Order of two Bloch levels at k = (1/2, −1/2, 1/2) in a triclinic lattice with space group P1̄

A particle in the infinite continuum has H = −∇² + V, with

V = −0.6 C₁ − 0.4 C₂ − 0.3 C₃
C₁ = cos x
C₂ = cos y
C₃ = cos z

The coordinates are the phases bᵢ·r of the cell's reciprocal basis, so ∇² = ∂x² + 0.5∂x∂y + 0.25∂x∂z + 1.25∂y² + 0.75∂y∂z + 1.5∂z², with energies in units of ħ²b₁²/2m. Reciprocal vectors G = (h, j, l) have integer entries, and |G|² = h² + 0.5hj + 0.25hl + 1.25j² + 0.75jl + 1.5l².

At Bloch vector k = (1/2, −1/2, 1/2), sector A is odd under (x, y, z) → (−x, −y, −z). Sector B is even under (−x, −y, −z). Bound their lowest levels, E_A and E_B, and Δ = E_B − E_A.

Bounds are rounded outwards (lower ones down, upper ones up). Percentages, and bounds on Δ for this V, come from the printed numbers.

Term by term, V ≥ v = −(0.6×1 + 0.4×1 + 0.3×1) = −1.3.

Sector A has symmetrized waves of kinetic energy 0.6875, 0.8125, 0.9375, …, of which ten are needed.

function | kinetic energy t | mean square
f₁ = sin(x/2 − y/2 + z/2) | 0.6875 | 1/2
f₂ = sin(x/2 + y/2 − z/2) | 0.8125 | 1/2
f₃ = sin(x/2 − y/2 − z/2) | 0.9375 | 1/2
f₄ = sin(x/2 + y/2 + z/2) | 1.3125 | 1/2
f₅ = sin(3x/2 − y/2 + z/2) | 2.5625 | 1/2
f₆ = sin(x/2 − 3y/2 + z/2) | 2.5625 | 1/2
f₇ = sin(3x/2 + y/2 − z/2) | 2.9375 | 1/2
f₈ = sin(x/2 + 3y/2 − z/2) | 3.1875 | 1/2
f₉ = sin(x/2 + y/2 − 3z/2) | 3.3125 | 1/2
f₁₀ = sin(x/2 − y/2 + 3z/2) | 3.4375 | 1/2

C₁f₁ = −(1/2) f₂ + (1/2) f₅
C₂f₁ = (1/2) f₄ + (1/2) f₆
C₃f₁ = (1/2) f₃ + (1/2) f₁₀
Vf₁ = 0.3 f₂ − 0.15 f₃ − 0.2 f₄ − 0.3 f₅ − 0.2 f₆ − 0.15 f₁₀
C₁f₂ = −(1/2) f₁ + (1/2) f₇
C₂f₂ = (1/2) f₃ + (1/2) f₈
C₃f₂ = (1/2) f₄ + (1/2) f₉
Vf₂ = 0.3 f₁ − 0.2 f₃ − 0.15 f₄ − 0.3 f₇ − 0.2 f₈ − 0.15 f₉

So f₁ has energy θ = 0.6875, and squared couplings (after normalization) w₂ = 0.3² = 0.09, w₃ = 0.15² = 0.0225, w₄ = 0.2² = 0.04, w₅ = 0.3² = 0.09, w₆ = 0.2² = 0.04 and w₁₀ = 0.15² = 0.0225. Orthogonal to f₁ and f₂, H ≥ t + v ≥ 0.9375 − 1.3 = −0.3625. So E = −0.42 is a lower bound if the Schur complement of H − E on f₁ and f₂ is nonnegative. Each other function lowers that by at most the product of its couplings over t + v − E, which leaves 1/2 × [[a, b], [b, c]], with
a = 1.1075 − 0.0225/0.0575 − 0.04/0.4325 − 0.13/1.6825 − 0.0225/2.5575 ≥ 0.537
c = 1.2325 − 0.04/0.0575 − 0.0225/0.4325 − 0.09/2.0575 − 0.04/2.3075 − 0.0225/2.4325 ≥ 0.414
|b| = |0.3 − 0.03/0.0575 − 0.03/0.4325| ≤ 0.292
As a > 0 and ac ≥ b², E_A ≥ −0.42. From above, f₁ + u f₂ has energy (0.6875 + 0.6 u + 0.8125 u²)/(1 + u²), and u = −0.81 gives E_A ≤ 0.45.

Sector B starts at t = 0.6875, 0.8125, 0.9375, …, of which ten are needed.

function | t | mean square
g₁ = cos(x/2 − y/2 + z/2) | 0.6875 | 1/2
g₂ = cos(x/2 + y/2 − z/2) | 0.8125 | 1/2
g₃ = cos(x/2 − y/2 − z/2) | 0.9375 | 1/2
g₄ = cos(x/2 + y/2 + z/2) | 1.3125 | 1/2
g₅ = cos(3x/2 − y/2 + z/2) | 2.5625 | 1/2
g₆ = cos(x/2 − 3y/2 + z/2) | 2.5625 | 1/2
g₇ = cos(3x/2 + y/2 − z/2) | 2.9375 | 1/2
g₈ = cos(x/2 + 3y/2 − z/2) | 3.1875 | 1/2
g₉ = cos(x/2 + y/2 − 3z/2) | 3.3125 | 1/2
g₁₀ = cos(x/2 − y/2 + 3z/2) | 3.4375 | 1/2

C₁g₁ = (1/2) g₂ + (1/2) g₅
C₂g₁ = (1/2) g₄ + (1/2) g₆
C₃g₁ = (1/2) g₃ + (1/2) g₁₀
Vg₁ = −0.3 g₂ − 0.15 g₃ − 0.2 g₄ − 0.3 g₅ − 0.2 g₆ − 0.15 g₁₀
C₁g₂ = (1/2) g₁ + (1/2) g₇
C₂g₂ = (1/2) g₃ + (1/2) g₈
C₃g₂ = (1/2) g₄ + (1/2) g₉
Vg₂ = −0.3 g₁ − 0.2 g₃ − 0.15 g₄ − 0.3 g₇ − 0.2 g₈ − 0.15 g₉

Here θ = 0.6875, and w₂ = 0.3² = 0.09, w₃ = 0.15² = 0.0225, w₄ = 0.2² = 0.04, w₅ = 0.3² = 0.09, w₆ = 0.2² = 0.04 and w₁₀ = 0.15² = 0.0225. Keeping g₁ and g₂, with E = −0.46 below 0.9375 − 1.3:
a = 1.1475 − 0.0225/0.0975 − 0.04/0.4725 − 0.13/1.7225 − 0.0225/2.5975 ≥ 0.747
c = 1.2725 − 0.04/0.0975 − 0.0225/0.4725 − 0.09/2.0975 − 0.04/2.3475 − 0.0225/2.4725 ≥ 0.745
|b| = |−0.3 − 0.03/0.0975 − 0.03/0.4725| ≤ 0.672
As a > 0 and ac ≥ b², E_B ≥ −0.46. From above, g₁ + u g₂ has energy (0.6875 − 0.6 u + 0.8125 u²)/(1 + u²), and u = 0.81 gives E_B ≤ 0.45.

So far −0.91 ≤ Δ ≤ 0.87, which leaves the order open. Now let P project on a sector's n functions of least kinetic energy, listed above or not. Ritz's upper bound ignores the rest. Schur's lower bound keeps the couplings to them, but lowers V to −1.3 among them. Aronszajn's lowers W = V + 1.3 ≥ 0 to WP(PWP)⁻¹PW, and also bounds the second level, which Temple's inequality needs.

sector | n | Ritz (upper) | Schur | Aronszajn | Temple | (upper − best lower)/splitting | time
A | 1 | 0.69 | −0.58 | −0.50 | no bound | 582% | 4 ms
A | 3 | 0.45 | −0.12 | −0.03 | no bound | 235% | 4 ms
A | 7 | 0.400 | 0.344 | 0.350 | 0.066 | 24% | 4 ms
A | 16 | 0.3708 | 0.3693 | 0.3694 | 0.3516 | 0.68% | 4 ms
A | 36 | 0.369718 | 0.369682 | 0.369682 | 0.368851 | 0.018% | 6 ms
A | 81 | 0.36968730 | 0.36968726 | 0.36968726 | 0.36968558 | 2.0×10⁻⁵% | 14 ms
B | 1 | 0.69 | −0.58 | −0.50 | no bound | 582% | 4 ms
B | 3 | 0.35 | −0.25 | −0.12 | −2.12 | 230% | 4 ms
B | 7 | 0.198 | 0.145 | 0.152 | 0.057 | 22% | 4 ms
B | 16 | 0.1667 | 0.1645 | 0.1647 | 0.1553 | 0.98% | 5 ms
B | 36 | 0.165107 | 0.165051 | 0.165053 | 0.164566 | 0.026% | 7 ms
B | 81 | 0.16505928 | 0.16505922 | 0.16505922 | 0.16505827 | 2.9×10⁻⁵% | 14 ms

Hence −0.20462808 ≤ Δ ≤ −0.20462798, and B is lower. Among all the levels at this k (uncertified), E_A is band 2 and E_B is band 1.

First-order perturbation theory gives Δ = 0, missing the splitting. Second order gives 0.6875 − 0.09/0.125 − 0.0225/0.25 − 0.04/0.625 − 0.13/1.875 − 0.0225/2.75 ≈ −0.264 for A, which is provably too low, by about 310% of |Δ|. For B it gives 0.6875 − 0.09/0.125 − 0.0225/0.25 − 0.04/0.625 − 0.13/1.875 − 0.0225/2.75 ≈ −0.264, which is provably too low, by about 210% of |Δ|.

With λV in place of V, second order predicts Δ ≈ 0 at every λ.

λ | certified Δ
−1 | [0.204, 0.205]
0.25 | [−0.0170, −0.0169]
0.5 | [−0.0682, −0.0681]
1 | [−0.205, −0.204]
2 | [−0.499, −0.498]
4 | [−1.05, −1.04]